Bounds on the charge dispersion of a superconducting island with Josephson energy 2 cos φ + 30 cos 3φ

A superconducting island has H = 4(n − g)² + V in units of its charging energy e²/2C, with V = 2 cos φ + 30 cos 3φ. The phase φ has period 2π, and n = −i d/dφ counts Cooper pairs, with no cut-off. The offset charge is g. V has a local minimum of −32.0 at φ = π; local minima of −29.0 at φ ≈ ±1.05; local maxima of 29.0 at φ ≈ ±2.09; a local maximum of 32.0 at φ = 0. Bound the charge dispersion, Δ, which is the ground energy at g = ½ minus that at g = 0.

Bounds, including derived ones, are rounded outwards (lower ones down, upper ones up). The relative width of Δ's interval comes from the printed numbers.

Gauging g away makes ψ periodic at g = 0 and antiperiodic at g = ½. Let E₀ be the lowest periodic level, and E₊ and E₋ the lowest even and odd antiperiodic ones, so that Δ = min(E₊, E₋) − E₀. In z = cos φ, V = 120z³ − 88z. Each of these states has the sign of a known function G, so μₜ = ∫zᵗ Gψ dφ are moments of a positive measure (Handy and Bessis). Write (H − E)Gh = GR, with primes for d/dz. Then ∫GRψ = 0 for h = zᵗ is their recursion, and their Hankel minors are nonnegative.
For E₀, with G = 1 and μ₀ = 1:
  R = (4z² − 4)h″ + 4zh′ + (120z³ − 88z − E)h
  120μₜ₊₃ − 88μₜ₊₁ + [4t² − E]μₜ − 4t(t − 1)μₜ₋₂ = 0
  μ₃ = (E + 88μ₁)/120
  μ₄ = (−4μ₁ + Eμ₁ + 88μ₂)/120
  μ₅ = (120 + 11E + 968μ₁ − 240μ₂ + 15Eμ₂)/1800
  μ₂μ₄ − μ₃² = (−E² − 176Eμ₁ − 7744μ₁² − 480μ₁μ₂ + 120Eμ₁μ₂ + 10560μ₂²)/14400 ≥ 0
For E₊, with G = cos(φ/2) and μ₀ = 1:
  R = (4z² − 4)h″ + (8z − 4)h′ + (120z³ − 88z + 1 − E)h
  120μₜ₊₃ − 88μₜ₊₁ + [(2t + 1)² − E]μₜ − 4tμₜ₋₁ − 4t(t − 1)μₜ₋₂ = 0
  μ₃ = (−1 + E + 88μ₁)/120
  μ₄ = (4 − 9μ₁ + Eμ₁ + 88μ₂)/120
  μ₅ = (109 + 11E + 1088μ₁ − 375μ₂ + 15Eμ₂)/1800
  μ₂μ₄ − μ₃² = (−1 + 2E − E² + 176μ₁ − 176Eμ₁ + 480μ₂ − 7744μ₁² − 1080μ₁μ₂ + 120Eμ₁μ₂ + 10560μ₂²)/14400 ≥ 0
For E₋, with G = sin(φ/2) and μ₀ = 1:
  R = (4z² − 4)h″ + (8z + 4)h′ + (120z³ − 88z + 1 − E)h
  120μₜ₊₃ − 88μₜ₊₁ + [(2t + 1)² − E]μₜ + 4tμₜ₋₁ − 4t(t − 1)μₜ₋₂ = 0
  μ₃ = (−1 + E + 88μ₁)/120
  μ₄ = (−4 − 9μ₁ + Eμ₁ + 88μ₂)/120
  μ₅ = (109 + 11E + 848μ₁ − 375μ₂ + 15Eμ₂)/1800
  μ₂μ₄ − μ₃² = (−1 + 2E − E² + 176μ₁ − 176Eμ₁ − 480μ₂ − 7744μ₁² − 1080μ₁μ₂ + 120Eμ₁μ₂ + 10560μ₂²)/14400 ≥ 0

An h with R > 0 contradicts this, and so excludes E. For G = 1 and E = −9.4,
  h = z⁷ − 3z⁶ + z⁵ + 1.3z⁴ + 1.6z³ − 0.9z² − 0.6z − 0.53
  h′ = 7z⁶ − 18z⁵ + 5z⁴ + 5.2z³ + 4.8z² − 1.8z − 0.6
  h″ = 42z⁵ − 90z⁴ + 20z³ + 15.6z² + 9.6z − 1.8
  R = 120z¹⁰ − 360z⁹ + 32z⁸ + 625.4z⁷ − 356.2z⁶ − 281z⁵ + 242.62z⁴ + 8.24z³ − 32.46z² + 0.2z + 2.218
R is positive for −1 < z < 1, with minimum 0.45 at z ≈ 0.442. Here h < 0, so the local energy E + R/h is below E, and E₀ < −9.4.
For G = sin(φ/2) and E = −12.2,
  h = −z⁷ + 20z⁶ − 4z⁵ − 30z⁴ − 17z³ + 19z² + 18.1z + 7.92
  h′ = −7z⁶ + 120z⁵ − 20z⁴ − 120z³ − 51z² + 38z + 18.1
  h″ = −42z⁵ + 600z⁴ − 80z³ − 360z² − 102z + 38
  R = −120z¹⁰ + 2400z⁹ − 392z⁸ − 5597.2z⁷ + 1908z⁶ + 5035.2z⁵ − 1608z⁴ − 1922z³ + 350z² + 246.76z + 24.944
R is positive for −1 < z < 1, with minimum 0.15 at z ≈ −0.808. As h > 0 too, the local energy E + R/h exceeds E, and E₋ > −12.2 (Barta).
The table has the best bounds found as more moments are used, each with an exactly checked h. Diagonalization guides the search for E.

moments up to | E₀ | E₊ | E₋ | Δ | seconds
z⁴ | [−30.60, 29.66] | [−28.03, 31.94] | [−30.31, 30.26] | ≤ 60.9 | 0.1
z⁶ | [−17.72, 0.54] | [−15.29, 6.41] | [−17.32, 1.24] | ≤ 19.0 | 0.1
z⁸ | [−17.12, −0.03] | [−11.75, −6.79] | [−13.54, −4.85] | ≤ 10.4 | 0.1
z¹⁰ | [−12.12, −10.00] | [−9.40, −7.94] | [−11.96, −10.80] | ≤ 1.32 | 0.1
z¹² | [−11.46, −11.21] | [−8.814, −8.733] | [−11.40, −11.25] | ≤ 0.21 | 0.2
z¹⁶ | [−11.3420, −11.3395] | [−8.7741, −8.7724] | [−11.3251, −11.3237] | [0.0144, 0.0183] | 0.2
z²⁰ | [−11.340794, −11.340781] | [−8.7732703, −8.7732656] | [−11.3243955, −11.3243904] | [0.0163855, 0.0164036] | 0.3

The last interval for Δ has a width of 0.0011 times its midpoint. At g = ½ the ground state is odd about φ = 0 in this gauge, and the first excitation energy lies in [2.5511201, 2.5511299].

The same method gives Δ as the capacitance is scaled, with V and the unit of energy kept. The factor 3 was not tried, as diagonalization gives too small a Δ there.

factor | Δ
0.5 | [0.63217, 0.63260]
1 | [0.0163855, 0.0164036]
2 | [0.0000169730, 0.0000169747]